# A lower bound from separate bonds, with squares for the couplings between them: one C–C σ bond and one C–H σ bond of piperidine

Piperidine (C₅H₁₁N, SMILES C1CCNCC1, with its heavy atoms numbered from the left). Bond lengths in Å: C5–C6 1.53; C5–H15 1.09. We keep 4 electrons in 4 atom-centred combinations of RHF/6-31G orbitals, and freeze the other 44. They are 1 = sp(C5→C6), 2 = sp(C6→C5), 3 = sp(C5→H15), 4 = s(H15). Only the Coulomb integrals (pp|qq) and the larger exchange integrals (pq|pq) are kept, and the mean field of the others is included in h.

H = Σ h_pq E_pq + ½ Σ (pq|rs) (E_pq E_rs − δ_qr E_ps), where E_pq = a†_p↑ a_q↑ + a†_p↓ a_q↓. It is defined by these rounded integrals, in units of 5 millihartree, with h_pq = h_qp and (pq|rs) = (qp|rs) = (rs|pq). Any others are zero.
h11 = −386, h22 = −311, h33 = −386, h44 = −295, h12 = −85, h13 = −12, h14 = −10, h23 = −11, h24 = −11, h34 = −81
(11|11) = 158, (11|22) = 97, (11|33) = 130, (11|44) = 74, (22|22) = 156, (22|33) = 73, (22|44) = 52, (33|33) = 160, (33|44) = 98, (44|44) = 162
(13|13) = 14

Proved bounds are rounded outwards, the gaps between them come from the printed numbers, and a number after “at most” is rounded up. Means, estimates and other approximate numbers below are rounded one at a time, so a list of them can miss its exact total in the last digit, and one that shows as zero may just be small. The bounds and gains that are used to compare choices come from unrounded coefficients, so a proof with rounded ones can differ from them. Choices that are combined are tuned again together, so their gains do not simply add.

The aim is to bound the lowest energy E of 4 electrons from below, while solving nothing larger than two orbitals. Write E12 for E_pq with p = 1 and q = 2, n1 = E11, T12 = E12 + E21, d1 = n1 (n1 − 1)/2 for double occupation, and |X|² = X†X.

An exchange integral K = (pq|pq) contributes −½ K n_p n_q − 2K S_p·S_q + K P_pq to H, where S_p is the spin in orbital p and P_pq = (E_pq² + E_qp²)/2 moves a pair. Between fragments, count its first term as part of the Coulomb repulsion.

## Choosing the fragments

Keep together pairs of orbitals that form bonds in the Hartree–Fock state, and give each fragment the number of electrons that it has there, rounded:
A: orbitals 1 and 2, joined by h12 = −85, with two electrons
B: orbitals 3 and 4, joined by h34 = −81, with two electrons
Solving each bond in the mean field of the rest gives occupations near m = (1, 1, 1.1, 0.9). The potential that these put on each orbital from the other fragments is (201.9, 127.1, 196, 126). Measure each fragment's excess of electrons Q, and each bond's dipole D, from them:
QA = n1 + n2 − 2, QB = n3 + n4 − 2
DA = (n1 − n2)/2, DB = (n3 − n4)/2 − 0.1

Then, with the mean field's double counting as the constant,
H = −329 + HA + HB + W − 12 T13 − 10 T14 − 11 T23 − 11 T24 − 28 S1·S3 + 14 P13
HA = −184.1 n1 − 183.9 n2 + 158 d1 + 156 d2 + 97 n1 n2 − 85 T12
HB = −190 n3 − 169 n4 + 160 d3 + 162 d4 + 98 n3 n4 − 81 T34
W = 80.5 QA QB + 35 QA DB + 36 QB DA + 28 DA DB

## A trial state

Each bond's lowest singlet comes from a 3 × 3 matrix. With the electrons created in the order of their orbitals, up before down, the fragments' states are close to
φA = 42|20⟩ + 50|↑↓⟩ − 50|↓↑⟩ + 42|02⟩, with ⟨HA⟩ ≈ −413.63 and ⟨DA²⟩ ≈ 0.41
φB = 46|20⟩ + 50|↑↓⟩ − 50|↓↑⟩ + 37|02⟩, with ⟨HB⟩ ≈ −395.53 and ⟨DB²⟩ ≈ 0.40
From the unrounded means, their product Φ has an energy of about −1138.16. Mixing in a little of what the couplings do to it, in amounts that are tuned numerically with the whole of H, gives
ψ = (1 − 0.07 DA DB + 0.02 E13 + 0.02 E14 + 0.02 E23 + 0.02 E31 + 0.02 E32 + 0.02 E41 + 0.02 E42) Φ
and summing exactly over its determinants shows that E ≤ −1138.48.

## A first bound

Each T lies between −2 and 2, so the hops between fragments contribute at least −88. Each P_pq − 2 S_p·S_q is at least −1, as its two parts act on different occupations, so the exchange contributes at least −14. W has only cross terms, and since 2xy ≥ −x² − y², it becomes a sum of squares once enough of each Q² and D² is added. What is added is subtracted from that fragment's Hamiltonian. The amounts are tuned numerically. A Q² costs nothing so long as the fragment still prefers its own number of electrons, but a D² costs its mean value, so the tuning keeps those small.

Completing squares exactly, with the last Q eliminated, confirms that
W + 98.6 QA² + 97.7 QB² + 19.4 DA² + 19.6 DB² ≥ 0.
Subtract from each fragment's Hamiltonian all the terms that were added for it to complete squares, and also μQ, with μ = −5, which changes nothing as the Q add up to zero. Its lowest levels with each number of electrons, rounded down, are then these.

| fragment | 0 | 1 | 2 | 3 | 4 |
| --- | --- | --- | --- | --- | --- |
| A | −404.40 | −377.46 | −421.91 | −384.46 | −418.40 |
| B | −401.00 | −368.75 | −403.71 | −360.86 | −385.00 |

Adding the lowest of each gives E ≥ −329 − 88 − 14 − 421.91 − 403.71 = −1256.62.

The lower bound is at most 118.14 below the upper bound. Evaluating each nonnegative part in ψ shows where that slack lies.

| part | slack |
| --- | --- |
| the bound on the hops | 87.95 |
| the bound on the exchange | 14.00 |
| the quadratic form | 15.32 |
| fragment A, above its lowest level | 0.43 |
| fragment B, above its lowest level | 0.44 |

## What to improve

The couplings lower the energy from Φ to ψ by only about 0.32, as they act at second order, while this bound pays for them at first order. The cure is to use squares whose large part gives zero on Φ.

For the hops, it may help to use each bond's bonding and antibonding orbitals, which are nearly full and nearly empty unless the bond is stretched. Name them after the bond, with a star for antibonding. Before normalizing, simple ones are
A = (1, 1) and A* = (1, −1) on orbitals 1 and 2, with ⟨nA*⟩ ≈ 0.02 in φA
B = (1, 1) and B* = (1, −1) on orbitals 3 and 4, with ⟨nB*⟩ ≈ 0.02 in φB
Between the normalized orbitals, the hops are
−22 T(A, B) − T(A, B*) − T(A*, B*)

With the best coefficients, better squares would gain this much (computed, not proved).

| better squares for | gain |
| --- | --- |
| the hops as they stand | 42.59 |
| the hops in terms of bonding and antibonding orbitals | 86.85 |
| the exchange | 11.15 |
| the dipoles | 15.86 |

Combined with the exchange and the dipoles, the two ways of treating the hops would gain about 77.87 and 115.06 in all, when tuned together. Treat the hops in terms of bonding and antibonding orbitals, the exchange and the dipoles.

Besides rounding, two things can make a proof fall short: its tuning leaves safety margins, and it doesn't split a coupling between two fragments if either unrounded part would be under a fifth of it.

## Squares for the hops that Pauli's principle blocks

A hop τ T between two nearly full orbitals p and q can hardly act. Summing over spin, |α a_p† − τ a_q†|²/α = τ T_pq + α (2 − n_p) + (τ²/α)(2 − n_q), in which both new terms nearly vanish on Φ. Between two nearly empty orbitals, use |α a_p + τ a_q|²/α in the same way. With α tuned, and rounding up,
−22 T(A, B) + 23.7(2 − nA) + 20.43(2 − nB) ≥ 0
−T(A*, B*) + nA* + nB* ≥ 0

## Squares for the charge transfer

Let [Q > 0] and [Q < 0] project on too many and too few electrons in the fragment of orbital p. Removing an electron from p either starts from Q > 0 or ends at Q < 0, so, summing over spin,
|α a_p [Q > 0] + τ a_q|²/α + |α′ a_p† [Q < 0] − τ a_q†|²/α′ = τ T_pq + α n_p [Q > 0] + (τ²/α) n_q + α′ (2 − n_p) [Q < 0] + (τ²/α′)(2 − n_q).
The terms with α and α′ act only on ionized fragments, whose levels have room to come down. A hop's coefficient can be split into a part τ for each of its ends, to use the room in both fragments. With tuned values, and rounding up,
−T(A, B*) + 3.7 nA [QA > 0] + 0.28 nB* + 31(2 − nA) [QA < 0] + 0.04(2 − nB*) ≥ 0

## Squares for the exchange

The spin S_p of one orbital in a bond turns the bond's singlet into its triplet. So does the anti-Hermitian spin current S_pq − S_qp, where S_pq = ½ a_p† σ a_q with σ the Pauli matrices. A combination Y of the two annihilates the singlet if, apart from its sign, the current's coefficient is the covalent amplitude divided by the sum of the ionic ones. Rounding that gives
Y1 = S1 − 0.6(S12 − S21)
Y3 = S3 − 0.6(S34 − S43)

For a spin S_r in another fragment, summing over components, |α Y_p + ½ τ S_r|²/α = τ S_p·S_r + α |Y_p|² + (τ²/4α) S_r², and α can grow until an excited level of p's fragment comes down to its ground state. With tuned values, and rounding up,
−15 S1·S3 + 66|Y1|² + 0.86 S3² ≥ 0
−13 S1·S3 + 57|Y3|² + 0.75 S1² ≥ 0

Removing a pair from orbital p, with b_p = a_p↓ a_p↑, either starts from Q > 0 in its fragment or ends at Q < −1. With brackets for the projectors on these, and e_p = 1 − n_p + d_p for an empty orbital, the squares |α b_p [Q > 0] + τ b_q|²/α + |α′ b_p† [Q < −1] + τ b_q†|²/α′ give, after rounding up,
7 P13 + 81 d1 [QA > 0] + 0.61 d3 + 94 e1 [QA < −1] + 0.53 e3 ≥ 0
7 P13 + 76 d3 [QB > 0] + 0.65 d1 + 99 e3 [QB < −1] + 0.5 e1 ≥ 0

## Squares for the dispersion

Give half of each product of two dipoles to each of its bonds. The terms of W with a dipole are then Σ D V, where the fields are
VA = 36 QB + 14 DB
VB = 35 QA + 14 DA
D doesn't vanish on a bond's state φ, but the anti-Hermitian current E_pq − E_qp excites φ in nearly the same way. So R = D + y (E_pq − E_qp) nearly annihilates it, when y minimizes the length of Rφ:
RA = DA − 0.42(E12 − E21), with ⟨|RA|²⟩ ≈ 0.000 in φA
RB = DB − 0.41(E34 − E43), with ⟨|RB|²⟩ ≈ 0.000 in φB
The current drops out of the cross term of the square w |R + V/2w|² = w |R|² + D V + V²/4w, because it commutes with V. That replaces D V by −V²/4w, a polarization energy, and subtracts w |R|² from the bond's Hamiltonian. So w can grow until that brings one of the bond's other levels down to φ. Tuning all the coefficients together gives w = 66.7 for A and w = 69.2 for B. What is left of W is its terms with two Q, which we call W′.

## The improved bound

Completing squares exactly, with the last Q eliminated, confirms that
W′ − VA²/266.8 − VB²/276.8 + 54.1 QA² + 65.6 QB² + DA² + DB² ≥ 0.
Subtract from each fragment's Hamiltonian all the terms that were added for it to complete squares, and also μQ, with μ = 5, which changes nothing as the Q add up to zero. Its lowest levels with each number of electrons, rounded down, are then these.

| fragment | 0 | 1 | 2 | 3 | 4 |
| --- | --- | --- | --- | --- | --- |
| A | −410.30 | −412.33 | −415.19 | −413.81 | −351.45 |
| B | −393.58 | −368.37 | −397.35 | −396.09 | −356.28 |

Adding the lowest of each gives E ≥ −329 − 415.19 − 397.35 = −1141.54.

The lower bound is at most 3.06 below the upper bound. Evaluating each nonnegative part in ψ shows where that slack lies.

| part | slack |
| --- | --- |
| the squares for T(A, B) | 0.78 |
| the squares for T(A, B*) | 0.09 |
| the squares for T(A*, B*) | 0.04 |
| the squares for S1·S3 | 0.72 |
| the squares for P13 | 0.49 |
| the square with RA | 0.06 |
| the square with RB | 0.09 |
| the quadratic form | 0.23 |
| fragment A, above its lowest level | 0.26 |
| fragment B, above its lowest level | 0.27 |
| rounding of the total and of the rows above | 0.03 |

## Result

So −1141.54 ≤ E ≤ −1138.48 is proved for this Hamiltonian. The window is 3.06 wide (about 15 millihartree). Diagonalizing in floating point gives E ≈ −1138.75, which isn't part of the proof.

# The same method for one C–C σ bond and one C–H σ bond of piperidine with its C5–H15 bond stretched to 1.45 Å

Piperidine (C₅H₁₁N, SMILES C1CCNCC1, with its heavy atoms numbered from the left), with its C5–H15 bond stretched from 1.09 to 1.45 Å. Bond lengths in Å: C5–C6 1.53. We keep 4 electrons in 4 atom-centred combinations of RHF/6-31G orbitals, and freeze the other 44. They are 1 = sp(C5→C6), 2 = sp(C6→C5), 3 = sp(C5→H15), 4 = s(H15). Only the Coulomb integrals (pp|qq) and the larger exchange integrals (pq|pq) are kept, and the mean field of the others is included in h.

H = Σ h_pq E_pq + ½ Σ (pq|rs) (E_pq E_rs − δ_qr E_ps), where E_pq = a†_p↑ a_q↑ + a†_p↓ a_q↓. It is defined by these rounded integrals, in units of 5 millihartree, with h_pq = h_qp and (pq|rs) = (qp|rs) = (rs|pq). Any others are zero.
h11 = −370, h22 = −303, h33 = −358, h44 = −276, h12 = −85, h13 = −14, h14 = −6, h23 = −6, h24 = −7, h34 = −48
(11|11) = 160, (11|22) = 97, (11|33) = 124, (11|44) = 63, (22|22) = 156, (22|33) = 71, (22|44) = 46, (33|33) = 145, (33|44) = 81, (44|44) = 145
(13|13) = 13

The aim is to bound the lowest energy E of 4 electrons from below, while solving nothing larger than two orbitals.

## Choosing the fragments

Keep together pairs of orbitals that form bonds in the Hartree–Fock state, and give each fragment the number of electrons that it has there, rounded:
A: orbitals 1 and 2, joined by h12 = −85, with two electrons
B: orbitals 3 and 4, joined by h34 = −48, with two electrons
Solving each bond in the mean field of the rest gives occupations near m = (1, 1, 1, 1). The potential that these put on each orbital from the other fragments is (180.5, 117, 188.5, 109). Measure each fragment's excess of electrons Q, and each bond's dipole D, from them:
QA = n1 + n2 − 2, QB = n3 + n4 − 2
DA = (n1 − n2)/2, DB = (n3 − n4)/2

Then, with the mean field's double counting as the constant,
H = −297.5 + HA + HB + W − 14 T13 − 6 T14 − 6 T23 − 7 T24 − 26 S1·S3 + 13 P13
HA = −189.5 n1 − 186 n2 + 160 d1 + 156 d2 + 97 n1 n2 − 85 T12
HB = −169.5 n3 − 167 n4 + 145 d3 + 145 d4 + 81 n3 n4 − 48 T34
W = 74.375 QA QB + 39.75 QA DB + 31.75 QB DA + 29.5 DA DB

## A trial state

Each bond's lowest singlet comes from a 3 × 3 matrix. With the electrons created in the order of their orbitals, up before down, the fragments' states are close to
φA = 42|20⟩ + 50|↑↓⟩ − 50|↓↑⟩ + 42|02⟩, with ⟨HA⟩ ≈ −420.71 and ⟨DA²⟩ ≈ 0.41
φB = 37|20⟩ + 50|↑↓⟩ − 50|↓↑⟩ + 35|02⟩, with ⟨HB⟩ ≈ −324.71 and ⟨DB²⟩ ≈ 0.34
From the unrounded means, their product Φ has an energy of about −1042.92. Mixing in a little of what the couplings do to it, in amounts that are tuned numerically with the whole of H, gives
ψ = (1 − 0.08 DA DB + 0.04 E13 + 0.02 E14 + 0.05 E31 + 0.03 E32 + 0.02 E42) Φ
and summing exactly over its determinants shows that E ≤ −1043.61.

## A first bound

Each T lies between −2 and 2, so the hops between fragments contribute at least −66. Each P_pq − 2 S_p·S_q is at least −1, as its two parts act on different occupations, so the exchange contributes at least −13.

Completing squares exactly, with the last Q eliminated, confirms that
W + 99.8 QA² + 74.5 QB² + 19.6 DA² + 22.9 DB² ≥ 0.
Subtract from each fragment's Hamiltonian all the terms that were added for it to complete squares, and also μQ, with μ = −13, which changes nothing as the Q add up to zero. Its lowest levels with each number of electrons, rounded down, are then these.

| fragment | 0 | 1 | 2 | 3 | 4 |
| --- | --- | --- | --- | --- | --- |
| A | −425.20 | −390.47 | −429.07 | −387.96 | −420.20 |
| B | −324.00 | −309.50 | −333.15 | −313.00 | −331.00 |

Adding the lowest of each gives E ≥ −297.5 − 66 − 13 − 429.07 − 333.15 = −1138.72.

The lower bound is at most 95.11 below the upper bound.

| part | slack |
| --- | --- |
| the bound on the hops | 65.10 |
| the bound on the exchange | 13.03 |
| the quadratic form | 15.60 |
| fragment A, above its lowest level | 0.57 |
| fragment B, above its lowest level | 0.82 |
| rounding of the total and of the rows above | −0.01 |

## What to improve

The couplings lower the energy from Φ to ψ by only about 0.69, as they act at second order, while this bound pays for them at first order.

For the hops, it may help to use each bond's bonding and antibonding orbitals, which are nearly full and nearly empty unless the bond is stretched. Before normalizing, simple ones are
A = (1, 1) and A* = (1, −1) on orbitals 1 and 2, with ⟨nA*⟩ ≈ 0.02 in φA
B = (1, 1) and B* = (1, −1) on orbitals 3 and 4, with ⟨nB*⟩ ≈ 0.05 in φB
Between the normalized orbitals, the hops are
−16.5 T(A, B) − 3.5 T(A, B*) − 3.5 T(A*, B) − 4.5 T(A*, B*)

With the best coefficients, better squares would gain this much (computed, not proved).

| better squares for | gain |
| --- | --- |
| the hops as they stand | 31.95 |
| the hops in terms of bonding and antibonding orbitals | 61.77 |
| the exchange | 9.94 |
| the dipoles | 15.99 |

Combined with the exchange and the dipoles, the two ways of treating the hops would gain about 64.83 and 89.61 in all, when tuned together. Treat the hops in terms of bonding and antibonding orbitals, the exchange and the dipoles.

## Squares for the hops that Pauli's principle blocks

With α tuned, and rounding up,
−16.5 T(A, B) + 21(2 − nA) + 12.97(2 − nB) ≥ 0
−4.5 T(A*, B*) + 5.81 nA* + 3.49 nB* ≥ 0

## Squares for the charge transfer

With tuned values, and rounding up,
−T(A, B*) + 2.6 nA [QA > 0] + 0.39 nB* + 12(2 − nA) [QA < 0] + 0.09(2 − nB*) ≥ 0
−2.5 T(A, B*) + 31 nB* [QB > 0] + 0.21 nA + 4.4(2 − nB*) [QB < 0] + 1.43(2 − nA) ≥ 0
−2 T(A*, B) + 26 nA* [QA > 0] + 0.16 nB + 5.5(2 − nA*) [QA < 0] + 0.73(2 − nB) ≥ 0
−1.5 T(A*, B) + 2.5 nB [QB > 0] + 0.9 nA* + 20(2 − nB) [QB < 0] + 0.12(2 − nA*) ≥ 0

## Squares for the exchange

The spin S_p of one orbital in a bond turns the bond's singlet into its triplet. So does the anti-Hermitian spin current S_pq − S_qp, where S_pq = ½ a_p† σ a_q with σ the Pauli matrices. A combination Y of the two annihilates the singlet if, apart from its sign, the current's coefficient is the covalent amplitude divided by the sum of the ionic ones. Rounding that gives
Y1 = S1 − 0.6(S12 − S21)

With tuned values, and rounding up,
−26 S1·S3 + 75|Y1|² + 2.26 S3² ≥ 0

Removing a pair from orbital p, with b_p = a_p↓ a_p↑, either starts from Q > 0 in its fragment or ends at Q < −1. With brackets for the projectors on these, and e_p = 1 − n_p + d_p for an empty orbital, the squares |α b_p [Q > 0] + τ b_q|²/α + |α′ b_p† [Q < −1] + τ b_q†|²/α′ give
13 P13 + 63 d1 [QA > 0] + 2.69 d3 + 103 e1 [QA < −1] + 1.65 e3 ≥ 0

## Squares for the dispersion

The terms of W with a dipole are then Σ D V, where the fields are
VA = 31.75 QB + 14.75 DB
VB = 39.75 QA + 14.75 DA
D doesn't vanish on a bond's state φ, but the anti-Hermitian current E_pq − E_qp excites φ in nearly the same way. So R = D + y (E_pq − E_qp) nearly annihilates it, when y minimizes the length of Rφ:
RA = DA − 0.42(E12 − E21), with ⟨|RA|²⟩ ≈ 0.000 in φA
RB = DB − 0.36(E34 − E43), with ⟨|RB|²⟩ ≈ 0.000 in φB
Tuning all the coefficients together gives w = 53.8 for A and w = 60.8 for B.

## The improved bound

Completing squares exactly, with the last Q eliminated, confirms that
W′ − VA²/215.2 − VB²/243.2 + 51.8 QA² + 51.3 QB² + 1.6 DA² + 1.7 DB² ≥ 0.
Subtract from each fragment's Hamiltonian all the terms that were added for it to complete squares, and also μQ, with μ = −14, which changes nothing as the Q add up to zero. Its lowest levels with each number of electrons, rounded down, are then these.

| fragment | 0 | 1 | 2 | 3 | 4 |
| --- | --- | --- | --- | --- | --- |
| A | −418.30 | −420.64 | −422.80 | −420.86 | −360.24 |
| B | −311.23 | −327.77 | −328.89 | −327.60 | −313.97 |

Adding the lowest of each gives E ≥ −297.5 − 422.8 − 328.89 = −1049.19.

The lower bound is at most 5.58 below the upper bound.

| part | slack |
| --- | --- |
| the squares for T(A, B) | 1.00 |
| the squares for T(A, B*) | 0.34 |
| the squares for T(A*, B) | 0.30 |
| the squares for T(A*, B*) | 0.28 |
| the squares for S1·S3 | 1.16 |
| the squares for P13 | 0.84 |
| the square with RA | 0.11 |
| the square with RB | 0.16 |
| the quadratic form | 0.59 |
| fragment A, above its lowest level | 0.46 |
| fragment B, above its lowest level | 0.34 |

## Result

So −1049.19 ≤ E ≤ −1043.61 is proved for this Hamiltonian. The window is 5.58 wide (about 28 millihartree). Diagonalizing in floating point gives E ≈ −1043.91, which isn't part of the proof.

# The same method for one C–C σ bond and one C–H σ bond of piperidine with its C5–H15 bond stretched to 2.40 Å

Piperidine (C₅H₁₁N, SMILES C1CCNCC1, with its heavy atoms numbered from the left), with its C5–H15 bond stretched from 1.09 to 2.40 Å. Bond lengths in Å: C5–C6 1.53. We keep 4 electrons in 4 atom-centred combinations of RHF/6-31G orbitals, and freeze the other 44. They are 1 = sp(C5→C6), 2 = sp(C6→C5), 3 = sp(C5→H15), 4 = s(H15). Only the Coulomb integrals (pp|qq) and the larger exchange integrals (pq|pq) are kept, and the mean field of the others is included in h.

H = Σ h_pq E_pq + ½ Σ (pq|rs) (E_pq E_rs − δ_qr E_ps), where E_pq = a†_p↑ a_q↑ + a†_p↓ a_q↓. It is defined by these rounded integrals, in units of 5 millihartree, with h_pq = h_qp and (pq|rs) = (qp|rs) = (rs|pq). Any others are zero.
h11 = −341, h22 = −286, h33 = −301, h44 = −223, h12 = −85, h13 = −13, h14 = −1, h23 = 5, h24 = −1, h34 = −17
(11|11) = 162, (11|22) = 97, (11|33) = 116, (11|44) = 44, (22|22) = 156, (22|33) = 69, (22|44) = 36, (33|33) = 121, (33|44) = 53, (44|44) = 117
(13|13) = 12

The aim is to bound the lowest energy E of 4 electrons from below, while solving nothing larger than two orbitals.

## Choosing the fragments

Keep together pairs of orbitals that form bonds in the Hartree–Fock state, and give each fragment the number of electrons that it has there, rounded:
A: orbitals 1 and 2, joined by h12 = −85, with two electrons
B: orbitals 3 and 4, joined by h34 = −17, with two electrons
Solving each bond in the mean field of the rest gives occupations near m = (1, 1, 0.9, 1.1). The potential that these put on each orbital from the other fragments is (147.4, 101.7, 179, 80). Measure each fragment's excess of electrons Q, and each bond's dipole D, from them:
QA = n1 + n2 − 2, QB = n3 + n4 − 2
DA = (n1 − n2)/2, DB = (n3 − n4)/2 + 0.1

Then, with the mean field's double counting as the constant,
H = −249.1 + HA + HB + W − 13 T13 − T14 + 5 T23 − T24 − 24 S1·S3 + 12 P13
HA = −193.6 n1 − 184.3 n2 + 162 d1 + 156 d2 + 97 n1 n2 − 85 T12
HB = −122 n3 − 143 n4 + 121 d3 + 117 d4 + 53 n3 n4 − 17 T34
W = 64.75 QA QB + 49.5 QA DB + 24.5 QB DA + 33 DA DB

## A trial state

Each bond's lowest singlet comes from a 3 × 3 matrix. With the electrons created in the order of their orbitals, up before down, the fragments' states are close to
φA = 43|20⟩ + 50|↑↓⟩ − 50|↓↑⟩ + 40|02⟩, with ⟨HA⟩ ≈ −422.78 and ⟨DA²⟩ ≈ 0.41
φB = 16|20⟩ + 50|↑↓⟩ − 50|↓↑⟩ + 29|02⟩, with ⟨HB⟩ ≈ −227.43 and ⟨DB²⟩ ≈ 0.17
From the unrounded means, their product Φ has an energy of about −899.30. Mixing in a little of what the couplings do to it, in amounts that are tuned numerically with the whole of H, gives
ψ = (1 − 0.1 DA DB + 0.09 E13 − 0.06 E23 + 0.04 E31) Φ
and summing exactly over its determinants shows that E ≤ −900.92.

## A first bound

Each T lies between −2 and 2, so the hops between fragments contribute at least −40. Each P_pq − 2 S_p·S_q is at least −1, as its two parts act on different occupations, so the exchange contributes at least −12.

Completing squares exactly, with the last Q eliminated, confirms that
W + 98.7 QA² + 46.1 QB² + 18.7 DA² + 32.3 DB² ≥ 0.
Subtract from each fragment's Hamiltonian all the terms that were added for it to complete squares, and also μQ, with μ = −16, which changes nothing as the Q add up to zero. Its lowest levels with each number of electrons, rounded down, are then these.

| fragment | 0 | 1 | 2 | 3 | 4 |
| --- | --- | --- | --- | --- | --- |
| A | −426.80 | −393.46 | −430.72 | −386.25 | −412.60 |
| B | −216.73 | −221.49 | −234.84 | −230.37 | −232.73 |

Adding the lowest of each gives E ≥ −249.1 − 40 − 12 − 430.72 − 234.84 = −966.66.

The lower bound is at most 65.74 below the upper bound.

| part | slack |
| --- | --- |
| the bound on the hops | 37.32 |
| the bound on the exchange | 12.04 |
| the quadratic form | 13.39 |
| fragment A, above its lowest level | 0.91 |
| fragment B, above its lowest level | 2.08 |

## What to improve

The couplings lower the energy from Φ to ψ by only about 1.62, as they act at second order, while this bound pays for them at first order.

For the hops, it may help to use each bond's bonding and antibonding orbitals, which are nearly full and nearly empty unless the bond is stretched. Before normalizing, simple ones are
A = (1, 1) and A* = (1, −1) on orbitals 1 and 2, with ⟨nA*⟩ ≈ 0.02 in φA
B = (1, 1) and B* = (1, −1) on orbitals 3 and 4, with ⟨nB*⟩ ≈ 0.26 in φB
Between the normalized orbitals, the hops are
−5 T(A, B) − 3 T(A, B*) − 9 T(A*, B) − 9 T(A*, B*)

With the best coefficients, better squares would gain this much (computed, not proved).

| better squares for | gain |
| --- | --- |
| the hops as they stand | 21.25 |
| the hops in terms of bonding and antibonding orbitals | 31.22 |
| the exchange | 9.08 |
| the dipoles | 13.46 |

Combined with the exchange and the dipoles, the two ways of treating the hops would gain about 48.22 and 54.27 in all, when tuned together. Treat the hops in terms of bonding and antibonding orbitals, the exchange and the dipoles.

## Squares for the hops that Pauli's principle blocks

With α tuned, and rounding up,
−5 T(A, B) + 11(2 − nA) + 2.28(2 − nB) ≥ 0
−9 T(A*, B*) + 21.6 nA* + 3.75 nB* ≥ 0

Bond B doesn't fit that premise well: 2 − nB and nB* both have a mean of about 0.26 in Φ, so its terms don't nearly vanish, and its squares, though still valid, can leave more slack.

## Squares for the charge transfer

With tuned values, and rounding up,
−T(A, B*) + 2.4 nA [QA > 0] + 0.42 nB* + 5.5(2 − nA) [QA < 0] + 0.19(2 − nB*) ≥ 0
−2 T(A, B*) + 9.4 nB* [QB > 0] + 0.43 nA + 2.3(2 − nB*) [QB < 0] + 1.74(2 − nA) ≥ 0
−6.5 T(A*, B) + 34 nA* [QA > 0] + 1.25 nB + 16(2 − nA*) [QA < 0] + 2.65(2 − nB) ≥ 0
−2.5 T(A*, B) + 2.7 nB [QB > 0] + 2.32 nA* + 11(2 − nB) [QB < 0] + 0.57(2 − nA*) ≥ 0

## Squares for the exchange

The spin S_p of one orbital in a bond turns the bond's singlet into its triplet. So does the anti-Hermitian spin current S_pq − S_qp, where S_pq = ½ a_p† σ a_q with σ the Pauli matrices. A combination Y of the two annihilates the singlet if, apart from its sign, the current's coefficient is the covalent amplitude divided by the sum of the ionic ones. Rounding that gives
Y1 = S1 − 0.6(S12 − S21)

With tuned values, and rounding up,
−24 S1·S3 + 43.6|Y1|² + 3.31 S3² ≥ 0

Removing a pair from orbital p, with b_p = a_p↓ a_p↑, either starts from Q > 0 in its fragment or ends at Q < −1. With brackets for the projectors on these, and e_p = 1 − n_p + d_p for an empty orbital, the squares |α b_p [Q > 0] + τ b_q|²/α + |α′ b_p† [Q < −1] + τ b_q†|²/α′ give
12 P13 + 12 d1 [QA > 0] + 12 d3 + 63 e1 [QA < −1] + 2.29 e3 ≥ 0

## Squares for the dispersion

The terms of W with a dipole are then Σ D V, where the fields are
VA = 24.5 QB + 16.5 DB
VB = 49.5 QA + 16.5 DA
D doesn't vanish on a bond's state φ, but the anti-Hermitian current E_pq − E_qp excites φ in nearly the same way. So R = D + y (E_pq − E_qp) nearly annihilates it, when y minimizes the length of Rφ:
RA = DA − 0.41(E12 − E21), with ⟨|RA|²⟩ ≈ 0.001 in φA
RB = DB − 0.22(E34 − E43), with ⟨|RB|²⟩ ≈ 0.007 in φB
Tuning all the coefficients together gives w = 55.4 for A and w = 47.8 for B.

## The improved bound

Completing squares exactly, with the last Q eliminated, confirms that
W′ − VA²/221.6 − VB²/191.2 + 62.1 QA² + 28.3 QB² + 3.7 DA² + 2.9 DB² ≥ 0.
Subtract from each fragment's Hamiltonian all the terms that were added for it to complete squares, and also μQ, with μ = −20, which changes nothing as the Q add up to zero. Its lowest levels with each number of electrons, rounded down, are then these.

| fragment | 0 | 1 | 2 | 3 | 4 |
| --- | --- | --- | --- | --- | --- |
| A | −421.02 | −424.34 | −427.15 | −424.49 | −391.70 |
| B | −192.84 | −234.62 | −236.50 | −235.14 | −200.75 |

Adding the lowest of each gives E ≥ −249.1 − 427.15 − 236.5 = −912.75.

The lower bound is at most 11.83 below the upper bound.

| part | slack |
| --- | --- |
| the squares for T(A, B) | 0.78 |
| the squares for T(A, B*) | 1.20 |
| the squares for T(A*, B) | 2.39 |
| the squares for T(A*, B*) | 1.36 |
| the squares for S1·S3 | 2.10 |
| the squares for P13 | 0.94 |
| the square with RA | 0.13 |
| the square with RB | 0.78 |
| the quadratic form | 1.31 |
| fragment A, above its lowest level | 0.31 |
| fragment B, above its lowest level | 0.53 |

## Result

So −912.75 ≤ E ≤ −900.92 is proved for this Hamiltonian. The window is 11.83 wide (about 59 millihartree). Diagonalizing in floating point gives E ≈ −901.20, which isn't part of the proof.